Bounds from concavity in the extended Hubbard model of poly(butadiynylene vinylidene)

An infinite chain of C6H2 units is modelled by one π orbital on each of the sites A, B, C, D, E, F (carbon). Each cell's bonds, with the far end's cell offset in brackets, are of four types:
  α: A–B, C–D, with t = 3
  β: E–F, with t = 2.6
  γ: B–C, with t = 2.2
  δ: D–E, E–A(1), with t = 2.2
Coordination numbers are 2 for A, B, C and D, 3 for E, and 1 for F.

  H = Σ_bonds [−t T_ij + V q_i q_j] + Σ_sites (U/2) q_i²,

with T_ij = Σ_σ (c†_iσ c_jσ + h.c.) and q_i = n_i − 1. Here V = 2 and U = 8. Energies are in eV. There is n = 1 electron per site, and e is the ground-state energy per site. What do energy bounds at other values of U prove about w = ⟨∂H/∂U⟩ per site, in any ground state at U = 8?

Bounds on e and w are rounded outwards (lower ones down, upper ones up). Gaps come from the printed numbers.

Here w = (1/6)⟨q_i² on A and D⟩ + (1/6)⟨q_i² on B and C⟩ + (1/12)⟨q_i² on E⟩ + (1/12)⟨q_i² on F⟩, averaged over equivalent terms. The ground state at U = 8 is a trial state at any other U, so e(U) ≤ e(8) + (U − 8)w. A lower bound at a larger U therefore limits w from below, and one at a smaller U from above.

Lower bounds come from Anderson's argument. In a symmetry-averaged state equivalent terms have equal means, so one cell of H has the same mean as any cluster operator h with the same total coefficient for each type of term. That mean is at least the lowest level of h over all particle numbers, or the sum of these if several clusters share h. The equivalent sites are A ~ D and B ~ C. The coefficients are optimized on the sites B0 C0 D0 E0 (I) and D0 E0 F0 A1 (II), and then on B0 C0 D0 E0 F0 A1 B1, there with T_ij and S_i·S_j allowed on further pairs (S_i the spin at i), in 3 s a point. Sites are named by position, so B1 is site B of cell 1. Upper bounds are from matrix-product states of bond dimension up to 56. The gap between the two is given relative to the energy that the upper bound gains over uncorrelated sites, filled at random so as to minimize just the on-site terms. These have energy 0.

At U = 8, with sites numbered from 1 as listed, the coefficients on four sites round to
  h on I = −6 T_23 − 2.2 T_12 − 1.61 T_34 + 7.89 q_3² + 1.02 q_1² + 6.98 q_2² − 0.03 q_4² + 4 q_2 q_3 + 2 q_1 q_2 + 1.95 q_3 q_4.
  h on II = −2.6 T_23 − 2.79(T_12 + T_24)/2 + 0.11(q_1² + q_4²)/2 + 4.03 q_2² + 4 q_3² + 2 q_2 q_3 + 2.05(q_1 q_2 + q_2 q_4)/2.
With 0, 1, 2, … electrons the lowest levels are about 23.81, 4.17, −7.50, −8.84, −9.275, −8.84, −7.50, 4.17, 23.81 on I; 12.19, 2.05, −3.80, −4.212, −4.213, −4.212, −3.80, 2.05, 12.19 on II. The proved minima give e ≥ [−9.2755 − 4.2130]/6 ≥ −2.2481.

At U = 16, the coefficients on four sites round to
  h on I = −6 T_23 − 2.2 T_12 − 1.97 T_34 + 15.98 q_3² + 1.11 q_1² + 14.89 q_2² + 0.13 q_4² + 4 q_2 q_3 + 2 q_1 q_2 + 2.45 q_3 q_4.
  h on II = −2.6 T_23 − 2.43(T_12 + T_24)/2 + 0.02(q_1² + q_4²)/2 + 7.87 q_2² + 8 q_3² + 2 q_2 q_3 + 1.55(q_1 q_2 + q_2 q_4)/2.
The levels are about 40.56, 12.68, −3.91, −5.21, −5.635, −5.21, −3.91, 12.68, 40.56 on I; 19.44, 5.89, −2.09, −2.373, −2.373, −2.373, −2.09, 5.89, 19.44 on II. The proved minima give e ≥ [−5.6351 − 2.3729]/6 ≥ −1.3347.

The table's other lower bounds, including all those on 7 sites, come from separate certificates that are not shown. Unless stated otherwise, what follows uses the better lower bound in each row.
U | lower bound, 4 sites | lower bound, 7 sites | upper bound | gap
0 | −4.1143 | −3.8994 | – | –
2 | −3.4898 | −3.3031 | – | –
4 | −3.0078 | −2.8206 | −2.7918 | 1.0%
6 | −2.5981 | −2.4150 | – | –
8 | −2.2481 | −2.0755 | −2.0488 | 1.3%
12 | −1.7068 | −1.5673 | – | –
16 | −1.3347 | −1.2303 | −1.2210 | 0.76%
24 | −0.8992 | −0.8410 | – | –
32 | −0.6691 | −0.6326 | – | –

The chords from U = 8 are:
  to 0: w ≤ (−2.0488 + 3.8994)/8 ≤ 0.232
  to 2: w ≤ (−2.0488 + 3.3031)/6 ≤ 0.210
  to 4: w ≤ (−2.0488 + 2.8206)/4 ≤ 0.193
  to 6: w ≤ (−2.0488 + 2.4150)/2 ≤ 0.184
  to 12: w ≥ (−1.5673 + 2.0488)/4 ≥ 0.120
  to 16: w ≥ (−1.2303 + 2.0488)/8 ≥ 0.102
  to 24: w ≥ (−0.8410 + 2.0488)/16 ≥ 0.075
  to 32: w ≥ (−0.6326 + 2.0488)/24 ≥ 0.059
So 0.120 ≤ w ≤ 0.184, from U = 12 and 6. The trial state has 0.152 (uncertified). With four sites the range is 0.089 to 0.240.

At U = 4 the best chords go to 6 and 2: w ≥ (−2.4150 + 2.7918)/2 ≥ 0.188 and w ≤ (−2.7918 + 3.3031)/2 ≤ 0.256, against 0.222 in the trial state.
At U = 16 the best chords go to 24 and 12: w ≥ (−0.8410 + 1.2210)/8 ≥ 0.047 and w ≤ (−1.2210 + 1.5673)/4 ≤ 0.087, against 0.067 in the trial state.
Thus w falls by at least 0.101 from U = 4 to 16. Concavity also fills in the table: e(10) is at least the average of −2.0755 and −1.5673, so at least −1.8214, and at most −2.0488 + 2 × (0.184) ≤ −1.6808 eV.